Bounds from closed walks for the Falicov–Kimball model on the decorated triangular lattice at n = 1

Spin-½ electrons move on an infinite two-dimensional lattice with sites A, B, C and D in each cell. Each cell's bonds, with the far end's cell offset in brackets, are A–B, A–C, A–D, B–A(1,0), C–A(0,1), D–A(1,1). Coordination numbers are 6 for A, and 2 for B, C and D.

  H = −Σ_bonds t↑ T↑_ij + Σ_sites U d_i,

with T↑_ij = c†_i↑ c_j↑ + h.c., n_i = n_i↑ + n_i↓ and d_i = n_i↑ n_i↓. Here t↑ = 1 and U = 5. There is n = 1 electron per site, with any magnetization, and e is the ground-state energy per site. What do closed walks prove about e and ⟨d⟩?

Bounds are rounded outwards (lower ones down, upper ones up).

The Langer–Mattis bound. The lattice is bipartite, with A on one side and B, C and D on the other, so averaging over particle–hole conjugation makes every ⟨n_iσ⟩ = ½. Then b_iσ = (2n_i,−σ − 1)c_iσ has {b, b†} = 1 and ⟨{c, b†}⟩ = 0, so c and b obey Pauli's principle as two orbitals would. Since d = (c†b + b†c)/4 + n_σ/2, H is quadratic in them apart from U/4 per site, and a level ε of the spin-up hopping matrix gives the block [[ε, 1.25], [1.25, 0]] for spin up, which takes all of U. Filling the negative levels gives
  e ≥ 1.25 − avg √(0.25ε² + 1.5625),
where avg is the mean over that matrix's spectrum. Freezing the down spins on either sublattice, with equal probability, puts the up spins in a staggered potential ±2.5, so
  e ≤ 1.25 − avg √(0.25ε² + 1.5625). The two expressions agree, so this is the exact energy.

At wave vector k the levels solve ε⁴ − (6 + 2 cos k₁ + 2 cos k₂ + 2 cos(k₁ + k₂))ε² = 0. Let w count the walks of j steps to each site. Then Σw², averaged over the start, is M_2j = avg ε^2j.
  From A, by j:
    1: 1 on D(−1,−1), B(−1,0), C(0,−1), B, C, D. Σw² = 6.
    2: 6 on A; 1 on A(−1,−1), A(−1,0), A(0,−1), A(0,1), A(1,0), A(1,1). Σw² = 42.
    3: 7 on 6 sites; 2 on 6 sites; 1 on 18 sites. Σw² = 336.
    4: 42 on A; 14 on A(−1,−1), A(−1,0), A(0,−1), A(0,1), A(1,0), A(1,1); 2 on A(−2,−1), A(−1,−2), A(−1,1), A(1,−1), A(1,2), A(2,1); 1 on A(−2,−2), A(−2,0), A(0,−2), A(0,2), A(2,0), A(2,2). Σw² = 2970.
    5: 56 on 6 sites; 28 on 6 sites; 16 on 12 sites; 15 on 6 sites; 3 on 12 sites; 2 on 12 sites; 1 on 18 sites. Σw² = 28116.
    6: 336 on A; 159 on 6 sites; 42 on 6 sites; 24 on 6 sites; 3 on 12 sites; 1 on 6 sites. Σw² = 278736.
  From B (and likewise C and D), by j:
    1: 1 on A, A(1,0). Σw² = 2.
    2: 2 on B; 1 on D(−1,−1), B(−1,0), C(0,−1), D(0,−1), C, D, C(1,−1), B(1,0), C(1,0), D(1,0). Σw² = 14.
    3: 7 on A, A(1,0); 2 on A(0,−1), A(1,1); 1 on A(−1,−1), A(−1,0), A(0,1), A(1,−1), A(2,0), A(2,1). Σw² = 112.
    4: 14 on B; 9 on 4 sites; 8 on 6 sites; 3 on 4 sites; 2 on 8 sites; 1 on 18 sites. Σw² = 990.
    5: 56 on A, A(1,0); 28 on A(0,−1), A(1,1); 16 on 4 sites; 15 on A(−1,0), A(2,0); 3 on 4 sites; 2 on 4 sites; 1 on 6 sites. Σw² = 9372.
    6: 112 on B; 84 on 4 sites; 72 on 4 sites; 71 on B(−1,0), B(1,0); 44 on 4 sites; 31 on 8 sites; 19 on 4 sites; 18 on 4 sites; 17 on 8 sites; 16 on B(−2,0), B(2,0); 6 on B(−1,−2), B(1,2); 4 on 4 sites; 3 on 16 sites; 2 on 8 sites; 1 on 18 sites. Σw² = 92912.
So M_2 = (6 + 3 × 2)/4 = 3, M_4 = (42 + 3 × 14)/4 = 21, M_6 = (336 + 3 × 112)/4 = 168, M_8 = (2970 + 3 × 990)/4 = 1485, M_10 = 14058 and M_12 = 139368.

In x = ε², the square root has negative even derivatives and positive odd ones. So Gauss's quadrature overestimates its mean, and Radau's, with an extra node at x = 0, underestimates it.
  One Gauss node, at M_2: e ≥ 1.25 − √(0.25 × 3 + 1.5625) ≥ −0.2707.
  One Radau node, at M_4/M_2 = 7 with weight M_2²/M_4 = 3/7: 1.25 − (4/7) × 1.25 − (3/7)√(0.25 × 7 + 1.5625) gives e ≤ −0.2442.
More nodes are zeros of the orthogonal polynomials P_(j+1) = εP_j − a_j P_(j−1), with a_j = 3, 4, 1.75, 167/28, 964/1169, 274568/40247. Each sum is of weight × square root, and its bound is certified from unrounded values.
  Gauss, to M_6: 4x² − 35x + 21 = 0 at 0.64799 and 8.10201; 0.68446 × 1.31320 + 0.31554 × 1.89420 ≈ 1.49653, so e ≥ −0.2466.
  Radau, to M_8: 7x² − 103x + 329 = 0 at 4.68740 and 10.02689; 0.50760 × 1.25000 + 0.36282 × 1.65359 + 0.12958 × 2.01723 ≈ 1.49585, so e ≤ −0.2458.
  Gauss, to M_10: 167x³ − 2595x² + 9054x − 723 = 0 at 0.08176, 5.12490 and 10.33227; 0.53352 × 1.25815 + 0.35784 × 1.68633 + 0.10864 × 2.03607 ≈ 1.49588, so e ≥ −0.2459.
  Radau, to M_12: 241x³ − 5389x² + 37258x − 78317 = 0 at 4.01497, 7.38264 and 10.96338; 0.50084 × 1.25000 + 0.27195 × 1.60195 + 0.16279 × 1.84612 + 0.06442 × 2.07445 ≈ 1.49587, so e ≤ −0.2458.
Walks of 16, 24 or 32 steps give −0.24588 ≤ e ≤ −0.24587, in <0.1 s.

Anderson's bound instead spreads one cell of H − μN over equivalent terms of an operator h on the sites A00 B00 D00 A10 C10 A11, numbered from 1, and takes its lowest level over all particle numbers. Sites are named by position, so B10 is site B of cell (1,0). The best weights, at μ = 2.5, round to
  h = −6(T↑_12 + T↑_13 + T↑_24 + T↑_36 + T↑_45 + T↑_56)/6 + 5(d_1 + d_4 + d_6)/3 + 15(d_2 + d_3 + d_5)/3 − 2.5(n_1 + n_4 + n_6)/3 − 7.5(n_2 + n_3 + n_5)/3.
With 0, 1, 2, … electrons the lowest levels are about 0.00, −3.83, −6.80, −9.77, −10.35, −10.92, −11.491, −10.92, −10.35, −9.77, −6.80, −3.83, 0.00. The proved minimum gives e ≥ [−11.49072 + 2.5 × 4]/4 = −0.37268.
Below, U varies, and the best bounds' gap is relative to |upper bound|.
U | Langer–Mattis | cluster | upper bound | gap
1.25 | −0.46496 | −0.73991 | −0.46495 | last digit
2.5 | −0.36661 | −0.56753 | −0.36660 | last digit
5 | −0.24588 | −0.37268 | −0.24587 | last digit
10 | −0.14089 | −0.21188 | −0.14088 | last digit
20 | −0.07374 | −0.11068 | −0.07373 | last digit
The cluster is better in no row.

Thus, at U = 5, −0.24588 ≤ e ≤ −0.24587. The lower bound comes from walks of 32 steps, by a separate certificate that is not shown. Since e is concave in U with slope ⟨d⟩, the chord to U = 10 gives ⟨d⟩ ≥ (−0.14089 + 0.24587)/5 ≥ 0.020, and that to U = 2.5 gives ⟨d⟩ ≤ (−0.24587 + 0.36661)/2.5 ≤ 0.049. Uncertified, the exact formula's slope is 0.034, and a mean-field state with about the energy of the upper bound has 0.034.